Lower bounds from smaller clusters, for d p d̄ K⁻

Four point charges move in continuous three-dimensional space, with H = Σ pᵢ²/2mᵢ + Σᵢ<ⱼ qᵢqⱼ/rᵢⱼ and ħ = 1. Particles 1 to 4 are d, d̄, p, K⁻, with charges +1, −1, +1, −1 and masses 17.75, 17.75, 8.88, 4.672 in muon masses, so that energies are in muonic hartree. Only Coulomb forces act, and nothing decays. E is the bottom of the spectrum, at zero total momentum. Labels such as 12 name groups of particles. Bound E by splitting H.

Bounds are rounded outwards (lower ones down, upper ones up), with the hydrogen molecules' inverse masses and each ν in the sums over pairs rounded down. Gaps, and percentages of them, come from the printed numbers.

If H is split into pieces, E is at least the sum of their ground energies. An attraction −g/r with kinetic energy νk²/2, where the momentum k is conjugate to the separation, has the ground energy −g²/(2ν). An isolated pair has ν = 1/mᵢ + 1/mⱼ:
attracting pairs | g | ν | energy alone
12 | 1 | 1/17.75 + 1/17.75 | −4.438
14 | 1 | 1/17.75 + 1/4.672 | −1.849
23 | 1 | 1/17.75 + 1/8.88 | −2.959
34 | 1 | 1/8.88 + 1/4.672 | −1.531

Drop the repulsions (13, 24) and divide each particle's kinetic energy equally among its attractions. Rounded down, the pairs get ν₁₂ = 0.05633; ν₁₄ = 0.1351; ν₂₃ = 0.08447; ν₃₄ = 0.1633, so E ≥ −½[1/0.05633 + 1/0.1351 + 1/0.08447 + 1/0.1633] ≥ −21.559. Better, particle 1 gives all to 12; 2 gives 0.95 to 12 and 0.05 to 23; 3 gives 0.95 to 23 and 0.05 to 34; 4 gives 0.51 to 14 and 0.49 to 34. Then ν₁₂ = 0.1098; ν₁₄ = 0.1091; ν₂₃ = 0.1097; ν₃₄ = 0.1105, and E ≥ −½[1/0.1098 + 1/0.1091 + 1/0.1097 + 1/0.1105] ≥ −18.220.

At zero total momentum p₁ can be eliminated, and any combination Σcₙpₙ with cⱼ − cᵢ = 1 (and c₁ = 0) is conjugate to the separation of i and j. A semidefinite program picks
k₁₂ = p₂ + 0.647p₃ + 0.429p₄, ν₁₂ = 0.1023
k₁₄ = 0.15p₂ + 0.281p₃ + p₄, ν₁₄ = 0.1729
k₂₃ = −0.202p₂ + 0.798p₃ + 0.213p₄, ν₂₃ = 0.1352
k₃₄ = −0.066p₂ − 0.376p₃ + 0.624p₄, ν₃₄ = 0.1857
To three decimals, Σνk² is 0.113p₂² + 0.169p₃² + 0.27p₄² + 0.113p₂·p₃ + 0.113p₂·p₄ + 0.113p₃·p₄, and twice the kinetic energy is 0.113p₂² + 0.169p₃² + 0.27p₄² + 0.113p₂·p₃ + 0.113p₂·p₄ + 0.113p₃·p₄. Unrounded, the latter minus the former is positive semidefinite. So E ≥ −½[1/0.1023 + 1/0.1729 + 1/0.1352 + 1/0.1857] ≥ −14.171.

A triple can also keep part of a repulsion. Each takes a positive part of the kinetic form, which fixes its three ν (rounded here, with their shares of the isolated values; the rest of each is spent in triples that lack that pair). Its energy is at least inf (hφ)/φ for its Hamiltonian h and any φ > 0 (Barta). Here log φ is a polynomial of 255 terms in compactified distances, and Bernstein expansions verify the infimum. With optimized shares:
124: potential −0.43/r₁₂ − 0.67/r₁₄ + 0.64/r₂₄, with ν₁₂ = 0.04904 (44%), ν₁₄ = 0.11615 (43%), ν₂₄ = 0.03364 (12%). Its pair 14 alone would have −1.932, and the triple is above −1.9491.
123: potential −0.57/r₁₂ − 0.71/r₂₃ + 0.72/r₁₃, with ν₁₂ = 0.06323 (56%), ν₂₃ = 0.09713 (57%), ν₁₃ = 0.03295 (20%). Its pair 23 alone would have −2.595, and the triple is above −2.6306.
234: potential −0.29/r₂₃ − 0.54/r₃₄ + 0.36/r₂₄, with ν₂₃ = 0.06626 (39%), ν₃₄ = 0.14947 (46%), ν₂₄ = 0.02725 (10%). Its pair 34 alone would have −0.9754, and the triple is above −0.9824.
134: potential −0.33/r₁₄ − 0.46/r₃₄ + 0.28/r₁₃, with ν₁₄ = 0.1229 (45%), ν₃₄ = 0.1526 (47%), ν₁₃ = 0.0040 (2.4%). Its pair 34 alone would have −0.6933, and the triple is above −0.8435.
So E ≥ −1.9491 − 2.6306 − 0.9824 − 0.8435 ≥ −6.406.

Alternatively, keep all six forces. At each distance R of its nuclei, a hydrogen molecule's electrons lie above the clamped curve W(R), which includes 1/R and is bounded below separately. Let −ε(s) be the resulting lower bound on the nuclear motion sk²/2 + W, so that ε(0) = 1.1746. Let 2 and 4 play the molecule's electrons, with an inverse mass of at least a = 0.05633, and keep only the relative motion of 1 and 3, whose inverse masses, rounded down, add up to ν = 0.16893. Scaling gives s = ν/a ≥ 2.9, and E ≥ −ε/a = −1.0118/0.05633 ≥ −17.963. Better, give a share θ of the whole potential to this molecule, with a = 0.05633, and the rest to a second, of opposite charges, in which 1 and 3 play the electrons, with inverse mass b = 0.05633. What is left lets the nuclei vibrate with s = (0.16893 − 2b)/a ≥ 0.99 and (0.27033 − 2a)/b ≥ 2.7. So E ≥ −1.0118θ²/a − 1.0118(1 − θ)²/b, whose maximum, near θ = 0.500, is at least −8.982. The value ε = 1.0118 isn't set by the well, but is all that is proved about W beyond R = 170.

From above, the separately calculated fragments 12 + 34 give E ≤ −5.968, which 200 correlated Gaussians don't improve. Relative to that energy:
pieces | E ≥ | gap | seconds
pairs, equal shares | −21.559 | 261% | –
pairs, tuned shares | −18.220 | 205% | –
pairs, mixed momenta | −14.171 | 137% | 0.06
triples | −6.406 | 7.3% | 130
one hydrogen molecule | −17.963 | 201% | –
two hydrogen molecules | −8.982 | 51% | –
Thus −6.406 ≤ E ≤ −5.968, from the row for triples. Triples close 95% of the gap that pairs leave.

The rest is uncertified. The triples' own trial energies add up to −6.344, so up to about 14% of their gap comes from bounding them, and the rest from the splitting. With the repulsions dropped, the best triples would give about −13.8. The last column is the loss, relative to |E|, of the best splitting without that triple and its copies.
triple | loss without it
124 | 20%
123 | 34%
234 | 11%
134 | 9.5%